Be₂⁷⁺ at a bond length of 1, lowest δg state: a moment bootstrap for the energy, and which identities to add

An electron moves around two fixed nuclei on the z axis: A, of charge 4, at z = −0.5, and B, of charge 4, at z = 0.5. Its distances are a from A and b from B. E is the lowest level with angular momentum 2 about the z axis. In atomic units, without the constant Coulomb energy between A and B,
  H = −∇²/2 + V, with V = −4/a − 4/b.
A large variational calculation gives E ≈ −3.11112 (computed), and the continuum for this symmetry starts at 0. The task is to prove a lower bound without a basis set.

The configurations are |a − b| ≤ 1 ≤ a + b. Let c = (a² + b² − 1)/(2ab), the cosine of the angle between the directions to A and B. The lowest state is unique and has no nodes beyond those that its symmetry forces, so it is χ times a function of a and b that is symmetric in a and b, where χ = (x + iy)². As ∇²χ = 0, ∇²(χf) = χΔf, where Δf = ∇²f + 2∇χ·∇f/χ. Then
  |∇a|² = 1, |∇b|² = 1, ∇a·∇b = c, Δa = 6/a, Δb = 6/b.

Let ψ be the lowest state, ⟨X⟩ the mean of X with weight |ψ|², and g = ∇ ln(ψ/χ). For any function f, ⟨f(H − E)⟩ = 0, which after integrating by parts reads
  ⟨f|g|²/2 + f(V − E) − Δf/4⟩ = 0.
For any vector field Y, integrating by parts gives
  ⟨Y·g + div Y/2⟩ = 0,
where div includes the weight |χ|², so that div(h∇v) = ∇h·∇v + hΔv. Here Y and ∇f must stay bounded near the charges, have no jumps, and grow at most like a power, so that no boundary term is left. The bootstrap keeps a few of these identities, forgets that they come from a wave function, and allows any probability distribution of the configuration and of g that satisfies them. The bound is the lowest energy of any allowed distribution. An identity that this distribution already satisfies can't improve it alone. One that it violates may not either, if other distributions tie with it. To prove a bound, add the identities with multipliers, so that f and Y become sums. Completing the square in g gives
  ⟨f(V − E) − Δf/4 + div Y/2 − |Y|²/(2f)⟩ ≤ 0, provided that f ≥ 0.
So if the function in these brackets is nowhere negative with E₀ in place of E, then (E − E₀)⟨f⟩ ≥ 0, and E ≥ E₀. “Proved” means that this was verified rigorously for all configurations by Bernstein subdivision. Proved bounds are rounded down, and the gaps and their percentages come from the bounds and E as printed. Limits are for ε → 0⁺, and a vanishing probability can still add to a mean that is large there. The distributions are rounded, so they meet even the kept identities only to within about 3% of their terms.

Each round scans a list of 16 simple identities for single additions, taking each f with its matching Y. It also looks for groups, by adding all the identities up to some degree and, if they gain, dropping the least useful in turn. It sets aside additions that gain too little, are numerically doubtful, or would bring more than 6 new identities or 17 in all. Of the rest it keeps the one with the largest estimate of ln(old gap/new gap)/(n + 1), even if another has a better bound. Here n is the number of identities added, and the gap is to the computed E. Any other additions shown are picked afterwards, and only if their bounds are worse and don't nearly tie. The tests on the distributions also come afterwards, and play no part in the choice.

Start with (1) and (2):
  (1) f = 1: ⟨|g|²⟩/2 − 4⟨1/a⟩ − 4⟨1/b⟩ − E = 0.
  (2) Y = ∇a + ∇b: ⟨∇a·g⟩ + ⟨∇b·g⟩ + 3⟨1/a⟩ + 3⟨1/b⟩ = 0.
With f = 1 and Y = 1.334∇a + 1.334∇b, E ≥ −3.56 is proved, which leaves a gap of 0.45 to the computed E.
The allowed distribution with the lowest energy is about this one (computed), which no wave function has:
  probability 1 at a = 3, b = 2 (on the axis, on the side of B), with g = −1.33∇a − 1.33∇b
  probability 0.94ε at a = 1 + ε, b = ε (at B), with g = −1.33∇a − 1.33∇b

Round 1. Some of the candidate identities, tested on this distribution with E = −3.56:
  (3) f = a + b: ⟨(a + b)|g|²⟩/2 − 3⟨1/a⟩/2 − 3⟨1/b⟩/2 − 8 − 4⟨a/b⟩ − 4⟨b/a⟩ − E⟨a + b⟩ = 0.
    Here the left side is 17.7 − 0.5 − 2.2 − 8.0 − 9.8 − 2.7 + 17.8 ≈ 12.3.
  (4) Y = a∇b + b∇a: ⟨b∇a·g⟩ + ⟨a∇b·g⟩ + 3⟨a/b⟩ + 3⟨b/a⟩ + ⟨c⟩ = 0.
    Here the left side is −5.32 − 7.98 + 7.32 + 2.00 + 1.00 ≈ −2.98.
  (5) f = a² + b²: ⟨(a² + b²)|g|²⟩/2 − 7 − 4⟨a²/b⟩ − 4⟨a⟩ − 4⟨b²/a⟩ − 4⟨b⟩ − E⟨a² + b²⟩ = 0.
    Here the left side is 46.0 − 7.0 − 21.8 − 12.0 − 5.3 − 8.0 + 46.3 ≈ 38.2.
  (6) Y = a²∇b + b²∇a: ⟨b²∇a·g⟩ + ⟨a²∇b·g⟩ + 3⟨a²/b⟩ + 3⟨b²/a⟩ + ⟨ac⟩ + ⟨bc⟩ = 0.
    Here the left side is −10.6 − 23.9 + 16.3 + 4.0 + 3.0 + 2.0 ≈ −9.2.
  (7) Y = a²∇a + b²∇b: ⟨a²∇a·g⟩ + ⟨b²∇b·g⟩ + 4⟨a⟩ + 4⟨b⟩ = 0.
    Here the left side is −23.9 − 10.6 + 12.0 + 8.0 ≈ −14.5.
  (8) f = ab: ⟨ab|g|²⟩/2 − 3⟨a/b⟩/2 − 3⟨b/a⟩/2 − 4⟨a⟩ − 4⟨b⟩ − ⟨c⟩/2 − E⟨ab⟩ = 0.
    Here the left side is 21.2 − 3.7 − 1.0 − 12.0 − 8.0 − 0.5 + 21.4 ≈ 17.4.
  (9) Y = ab∇a + ab∇b: ⟨ab∇a·g⟩ + ⟨ab∇b·g⟩ + ⟨a(7 + c)⟩/2 + ⟨b(7 + c)⟩/2 = 0.
    Here the left side is −16.0 − 16.0 + 12.0 + 8.0 ≈ −12.0.
Adding identities to those kept so far would give (computed):
  (3) and (4): E ≥ −3.15
  (5), (6) and (7): E ≥ −3.17
  (8) and (9): no gain (meaning under about 1% of what is left to gain)
Keep (3) and (4). Leaving one of them out would give, for example (computed):
  (3) alone: no gain
With f = 1 + 0.4a + 0.4b and Y = (1.32 + b)∇a + (1.32 + a)∇b, E ≥ −3.15 is proved, which leaves a gap of 0.039.
The allowed distribution with the lowest energy is about this one (computed), which no wave function has:
  probability 0.5 at a = 2.42, b = 1.42 (on the axis, on the side of B), with g = −1.08∇a − 1.47∇b
  probability 0.5 at a = 1.05, b = 1.05 (in the midplane), with g = −1.29∇a − 1.29∇b
  probability 0.046ε at a = 1/ε + 1, b = 1/ε (far away, on the axis, on the side of B), with g = −1.25∇a − 1.25∇b

Round 2. Some of the candidate identities, tested on this distribution with E = −3.15:
  (8) as above.
    Here the left side tends to +∞.
  (9) as above.
    Here the left side tends to −∞.
  (5) as above.
    Here the left side tends to +∞.
  (6) as above.
    Here the left side tends to −∞.
  (7) as above.
    Here the left side tends to −∞.
  (10) Y = a∇a + b∇b: ⟨a∇a·g⟩ + ⟨b∇b·g⟩ + 7 = 0.
    Here the left side is −4.25 − 2.97 + 7.00 ≈ −0.22.
Adding identities to those kept so far would give (computed):
  (8) and (9): E ≥ −3.148
  (5), (6) and (7): E ≥ −3.120
  (10): E ≥ −3.138
Keep (5), (6) and (7). Leaving one of them out would give, for example (computed):
  (5) and (7) alone: E ≥ −3.136
  (5) and (6) alone: E ≥ −3.124
With f = 1 + 0.148a + 0.148b + 0.0033a² + 0.0033b² and Y = (1.157 + 0.45b − 0.04a² + 0.032b²)∇a + (1.157 + 0.45a + 0.032a² − 0.04b²)∇b, E ≥ −3.1197 is proved, which leaves a gap of 0.0086.
The allowed distribution with the lowest energy is about this one (computed), which no wave function has:
  probability 0.53 at a = 1.32, b = 0.86 (on the side of B), with g = −1.13∇a − 1.34∇b
  probability 0.47 at a = 2.11, b = 2.11 (in the midplane), with g = −1.25∇a − 1.25∇b
  probability 0.0055ε² at a = 1/ε + 1, b = 1/ε (far away, on the axis, on the side of B), with g = 1.21∇a + 1.21∇b

Round 3. Some of the candidate identities, tested on this distribution with E = −3.1197:
  (9) as above.
    Here the left side is −6.13 − 6.17 + 6.59 + 5.66 ≈ −0.05.
  (10) as above.
    Here the left side is −3.74 − 3.29 + 7.00 ≈ −0.03.
  (8) as above.
    Here the left side is 7.71 − 1.93 − 1.22 − 6.77 − 5.79 − 0.38 + 8.42 ≈ 0.04.
Adding identities to those kept so far would give (computed):
  (9): E ≥ −3.1175
  (10): E ≥ −3.1158
  (8) and (9): E ≥ −3.1173
Keep (10). With f = 1 + 0.003a + 0.003b + 0.0033a² + 0.0033b² and Y = (1.1075 − 0.19a + 0.28b − 0.002a² − 0.006b²)∇a + (1.1075 + 0.28a − 0.19b − 0.006a² − 0.002b²)∇b, E ≥ −3.1159 is proved, which leaves a gap of 0.0048.
The allowed distribution with the lowest energy is about this one (computed), which no wave function has:
  probability 0.54 at a = 1.32, b = 0.93 (on the side of B), with g = −1.09∇a − 1.27∇b
  probability 0.46 at a = 2.37, b = 1.98 (on the side of B), with g = −1.13∇a − 1.3∇b

Round 4. Some of the candidate identities, tested on this distribution with E = −3.1159:
  (9) as above.
    Here the left side is −6.27 − 6.34 + 7.04 + 5.52 ≈ −0.05.
  (11) f = a³ + b³: ⟨(a³ + b³)|g|²⟩/2 − 6⟨a⟩ − 6⟨b⟩ − 4⟨a³/b⟩ − 4⟨a²⟩ − 4⟨b³/a⟩ − 4⟨b²⟩ − E⟨a³ + b³⟩ = 0.
    Here the left side is 31.2 − 10.8 − 8.5 − 17.7 − 14.1 − 7.3 − 9.1 + 35.4 ≈ −0.9.
  (12) Y = a³∇a + b³∇b: ⟨a³∇a·g⟩ + ⟨b³∇b·g⟩ + 9⟨a²⟩/2 + 9⟨b²⟩/2 = 0.
    Here the left side is −16.5 − 9.2 + 15.9 + 10.2 ≈ 0.4.
  (13) Y = a³∇b + b³∇a: ⟨b³∇a·g⟩ + ⟨a³∇b·g⟩ + 3⟨a³/b⟩ + 3⟨b³/a⟩ + 3⟨a²c⟩/2 + 3⟨b²c⟩/2 = 0.
    Here the left side is −9.1 − 16.7 + 13.3 + 5.5 + 4.4 + 2.9 ≈ 0.3.
Adding identities to those kept so far would give (computed):
  (9): no gain
  (11), (12) and (13): E ≥ −3.1143
Keep (11), (12) and (13). Leaving one of them out would give, for example (computed):
  (11) and (12) alone: E ≥ −3.1151
  (11) and (13) alone: E ≥ −3.1154
With f = 1 + 0.5068a + 0.5068b − 0.291a² − 0.291b² + 0.0521a³ + 0.0521b³ and Y = (1.2856 − 0.02a + 1.11b − 0.26a² − 0.41b² + 0.06a³ + 0.07b³)∇a + (1.2856 + 1.11a − 0.02b − 0.41a² − 0.26b² + 0.07a³ + 0.06b³)∇b, E ≥ −3.1145 is proved, which leaves a gap of 0.0034.
The allowed distribution with the lowest energy is about this one (computed), which no wave function has:
  probability 0.492 at a = 1.3, b = 0.9 (on the side of B), with g = −1.08∇a − 1.3∇b
  probability 0.46 at a = 2.27, b = 1.88 (on the side of B), with g = −1.11∇a − 1.28∇b
  probability 0.042 at a = 2.15, b = 2.15 (in the midplane), with g = −1.2∇a − 1.2∇b
  probability 0.006 at a = 4.4, b = 3.4 (on the axis, on the side of B), with g = −1.25∇a − 1.43∇b
  probability 0.046ε³ at a = 1/ε + 1, b = 1/ε (far away, on the axis, on the side of B), with g = −1.25∇a − 1.25∇b

Round 5. Some of the candidate identities, tested on this distribution with E = −3.1145:
  (8) as above.
    Here the left side is 7.52 − 1.97 − 1.15 − 7.20 − 5.67 − 0.39 + 8.79 ≈ −0.07.
  (9) as above.
    Here the left side is −6.22 − 6.30 + 7.03 + 5.55 ≈ 0.06.
  (14) f = a²b + ab²: ⟨(a²b + ab²)|g|²⟩/2 − 3⟨a²/b⟩/2 − 7⟨a⟩/2 − 3⟨b²/a⟩/2 − 7⟨b⟩/2 − 4⟨a²⟩ − 8⟨ab⟩ − ⟨ac⟩ − 4⟨b²⟩ − ⟨bc⟩ − E⟨a²b + ab²⟩ = 0.
    Here the left side is 30.1 − 3.5 − 6.3 − 1.7 − 5.0 − 14.0 − 22.6 − 1.5 − 9.2 − 1.2 + 34.4 ≈ −0.5.
  (15) Y = a²b∇b + ab²∇a: ⟨ab²∇a·g⟩ + ⟨a²b∇b·g⟩ + 7⟨a²⟩/2 + 7⟨b²⟩/2 + 2⟨abc⟩ = 0.
    Here the left side is −11.2 − 13.8 + 12.3 + 8.0 + 4.8 ≈ 0.1.
  (16) Y = a²b∇a + ab²∇b: ⟨a²b∇a·g⟩ + ⟨ab²∇b·g⟩ + 8⟨ab⟩ + ⟨a²c⟩/2 + ⟨b²c⟩/2 = 0.
    Here the left side is −13.6 − 11.3 + 22.6 + 1.5 + 1.0 ≈ 0.2.
Adding identities to those kept so far would give (computed):
  (8) and (9): E ≥ −3.1140
  (14), (15) and (16): E ≥ −3.1136
  (9): E ≥ −3.1142
  (8), (9), (14) and (15): E ≥ −3.1133
  (15): E ≥ −3.1140
Keep (8), (9), (14) and (15). Leaving one of them out would give, for example (computed):
  (8), (9) and (14) alone: E ≥ −3.1139
  (8), (9) and (15) alone: E ≥ −3.1138
With f = 1 + 0.5637a + 0.5637b − 0.2306a² − 0.19ab − 0.2306b² + 0.0214a³ + 0.038a²b + 0.038ab² + 0.0214b³ and Y = (1.29707 + 0.28a + 0.923b − 0.273a² − 0.3ab − 0.172b² + 0.044a³ + 0.11ab² − 0.006b³)∇a + (1.29707 + 0.923a + 0.28b − 0.172a² − 0.3ab − 0.273b² − 0.006a³ + 0.11a²b + 0.044b³)∇b, E ≥ −3.1134 is proved, which leaves a gap of 0.0023.
One more round was tried, but did not end in a better proved bound.

With 15 identities, the gap is 0.51% of the first one, and 0.073% of the binding energy.